An infinite staggered square bilayer of O, with a cell of 2.7 bohr and model ions

The sheet has two perpendicular axes of 2.7 bohr, and each cell holds O at (0, 0, 0.95), (1/2, 1/2, −0.95), given as two fractions of those axes and a height z in bohr. The atoms are clamped model ions, with Z = 6, r_c = 0.55 for O. They repel as point charges, and attract an electron by −Z[erf(2r/r_c + 2) + erf(2r/r_c − 2)]/2r. Electrons, N = 12 per cell, move in all of three-dimensional space with kinetic energy p²/2 and repulsion 1/r (atomic units). Bound the ground-state energy per cell, e, in the limit of large periodic supercells. Then do the same for a second geometry (buckled honeycomb sheet), with N = 12. That sheet has two axes of 3.9 bohr at 120°, and each cell holds O at ±(1/3, 2/3, 0.5), given as two fractions of those axes and a height z in bohr.

Bounds are rounded outwards (lower ones down, upper ones up). Gaps, percentages and bounds on energy differences come from the printed numbers.

From below. Replace the repulsion by erf(r/s)/r with s = 0.83, which is smaller and has a positive Fourier transform. Its energy then lies above its tangent at any reference charge (Onsager). Neutralize each ion by Gaussian clouds ∝ exp(−r²/w²), with the charges 6 (w = 1.4). The electrons become independent, and a cloud of charge q adds q erf(r/√(w² + s²))/r to its ion's potential, which makes it short-ranged:

r | 0.2 | 0.5 | 1 | 2
O | 3.1 | −0.75 | −2.2 | −0.25

The constants per cell are −N/(s√π) = −8.157 for the electrons' self-energy, −18.922 for the clouds', and 8.671 from the leftover repulsions Σqq′ erfc(d/√(w² + w′² + s²))/d between sites at distance d. They come from these pairs, at unrounded d:

pair | d | number per cell | energy
O–O | 2.694 | 4 | 4.064
O–O | 2.700 | 4 | 4.016
O–O | 3.818 | 4 | 0.448
O–O | 4.673 | 8 | 0.128
O–O | 5.400 | 4 | 0.010
others | – | – | 0.005

Neumann walls can only lower the levels, so cut space at a centred slab of thickness 10. Outside it the potential exceeds −0.00082, and electrons that find no lower level are placed at that floor. Each screened ion's potential is negative from the walls on, so adding its mirror images lowers the potential inside and makes it periodic. Those bands are certified with 848 cosine and plane waves, where a Schur complement for the others costs 0.0053, and on 169 k-points, where concavity in k costs 0.096. With both allowances they sum to at least −9.593, and the occupied ones, with all but the farthest waves' part of that complement, are:

band | near k = 0 | sampled range | electrons | energy
1 | −2.309 | −2.309 to −1.030 | 2 | −3.729
2 | −1.482 | −1.642 to −0.902 | 2 | −2.565
3 | −0.705 | −1.111 to −0.520 | 2 | −1.646
4 | −0.058 | −0.919 to −0.058 | 2 | −1.024
5 | 0.116 | −0.526 to 0.116 | 1.81 | −0.389
6 | 0.122 | −0.446 to 0.242 | 0.91 | −0.137
7 | 0.186 | −0.056 to 0.621 | 0.11 | −0.005
8 | 0.379 | −0.045 to 0.621 | 0.01 | −0.0005
The floor takes the other 1.16 of the 12 electrons, with energy −0.001. The energies total −9.497. Concavity, the farthest waves and rounding take off another 0.096.

From above. Take Bloch orbitals that vanish on the walls (803 waves, periodic parts frozen around each of 49 k-points). Confining the electric field to the slab can only raise its energy (Thomson), which bounds the electrostatics by an Ewald sum over mirror images, whose cores only repel. The freezing damps exchange at separation r by no more than a factor 1 − (r/10)², and what lies beyond is negative and dropped.

trial state | kinetic | ions and Hartree ≤ | exchange ≤ | e ≤ | time
unpolarized | 16.956 | −32.117 | −5.968 | −21.12 | 24 s

The lower bound depends on the clouds as follows, each with its own s. The sums list the three constants in the order above, and gaps are relative to the trial state's exchange energy.

clouds | s | constants + bands | e ≥ | gap to −21.12, over 5.968 | time
points (w = 0) | 1.5 | −4.514 − 27.081 + 1.188 − 5.706 | −36.12 | 251% | 2 s
6 (w = 1.4) | 0.83 | −8.157 − 18.922 + 8.671 − 9.593 | −28.01 | 115% | 3 s
4.7 (w = 1.3) + 1.3 (w = 2) | 0.84 | −8.060 − 18.430 + 10.717 − 12.229 | −28.01 | 115% | 2 s

At fixed clouds, s trades two losses, measured here in the best trial state: the dropped repulsion erfc(r/s)/r, mirror images included, and the energy of the density's fluctuations about its mean.

s | dropped repulsion | fluctuations | constants + bands | e ≥
0.37 | 0.469 | 12.7 | −18.298 − 20.168 + 6.572 − 4.495 | −36.39
0.58 | 1.24 | 6.56 | −11.673 − 19.690 + 7.317 − 6.103 | −30.15
0.83 | 2.78 | 3.63 | −8.157 − 18.922 + 8.671 − 9.593 | −28.01
1 | 4.24 | 2.62 | −6.770 − 18.314 + 9.900 − 13.342 | −28.53
1.2 | 6.39 | 1.89 | −5.642 − 17.546 + 11.676 − 18.809 | −30.33

The walls can also be moved in. The spreads are the electrons' uncertified rms z.

slab | potential outside ≥ | e ≥ (Neumann) | spread | e ≤ (Dirichlet) | spread
7 | −0.081 | −28.20 | some at the floor | −20.84 | 1.28
8 | −0.021 | −28.05 | some at the floor | −21.02 | 1.34
10 | −0.00082 | −28.01 | some at the floor | −21.12 | 1.39

So −28.01 ≤ e ≤ −21.12, a gap of 0.574 per electron. Per cell it is 115% of the trial exchange energy and 33% of the upper bound's size. Narrowing the slab to 7 costs 0.19 below and 0.28 above, and there the proved floor outside, which is not sharp, limits the Fermi level. At s = 0.83 the two losses make up 40.3% and 52.7% of the gap, and the band sum's allowances 1.5%, which leaves 5.5% for the rest.

The second sheet. With s = 0.93 and the clouds 4.6 (w = 1.2) + 1.4 (w = 2.3), the pair terms include 5.806 from 3 O–O at 2.464, 1.352 from 6 O–O at 3.900, 0.229 from 3 O–O at 4.613, 0.047 from 6 O–O at 6.041 and 0.014 from 6 O–O at 6.755. In a slab of 9, the floor outside is −0.015 and the bands fill to −0.0252:

band | near k = 0 | sampled range | electrons | energy
1 | −2.015 | −2.015 to −1.632 | 2 | −3.629
2 | −0.948 | −1.508 to −0.943 | 2 | −2.554
3 | −0.546 | −1.084 to −0.546 | 2 | −1.732
4 | −0.546 | −0.768 to −0.531 | 2 | −1.323
5 | −0.340 | −0.419 to −0.211 | 2 | −0.638
6 | −0.247 | −0.400 to −0.021 | 1.72 | −0.334
7 | −0.072 | −0.110 to 0.223 | 0.26 | −0.022
8 | −0.072 | −0.072 to 0.315 | 0.02 | −0.001
The energies total −10.233. Concavity, the farthest waves and rounding take off another 0.072.

trial state | kinetic | ions and Hartree ≤ | exchange ≤ | e ≤ | time
unpolarized | 14.417 | −31.247 | −5.485 | −22.31 | 15 s

clouds | s | constants + bands | e ≥ | gap to −22.31, over 5.485 | time
points (w = 0) | 1.6 | −4.231 − 25.389 + 1.323 − 6.237 | −34.54 | 223% | 5 s
6 (w = 1.4) | 0.94 | −7.202 − 18.534 + 5.634 − 8.361 | −28.47 | 112% | 5 s
4.6 (w = 1.2) + 1.4 (w = 2.3) | 0.93 | −7.280 − 18.266 + 7.452 − 10.305 | −28.40 | 111% | 5 s

s | dropped repulsion | fluctuations | constants + bands | e ≥
0.42 | 0.468 | 11.0 | −16.120 − 19.862 + 6.037 − 4.953 | −34.90
0.65 | 1.18 | 5.76 | −10.416 − 19.240 + 6.531 − 6.678 | −29.81
0.93 | 2.57 | 3.17 | −7.280 − 18.266 + 7.452 − 10.305 | −28.40
1.2 | 4.44 | 2.02 | −5.642 − 17.210 + 8.696 − 15.238 | −29.40
1.4 | 6.13 | 1.52 | −4.836 − 16.408 + 9.851 − 19.520 | −30.92

slab | potential outside ≥ | e ≥ (Neumann) | spread | e ≤ (Dirichlet) | spread
6 | −0.20 | −28.71 | some at the floor | −21.96 | 0.999
7 | −0.084 | −28.48 | some at the floor | −22.19 | 1.06
9 | −0.015 | −28.40 | 1.03 | −22.31 | 1.12

So −28.40 ≤ e ≤ −22.31, a gap of 0.508 per electron. Per atom, the second energy minus the first lies between −3.64 and 2.85, though the upper bounds alone differ by −0.60.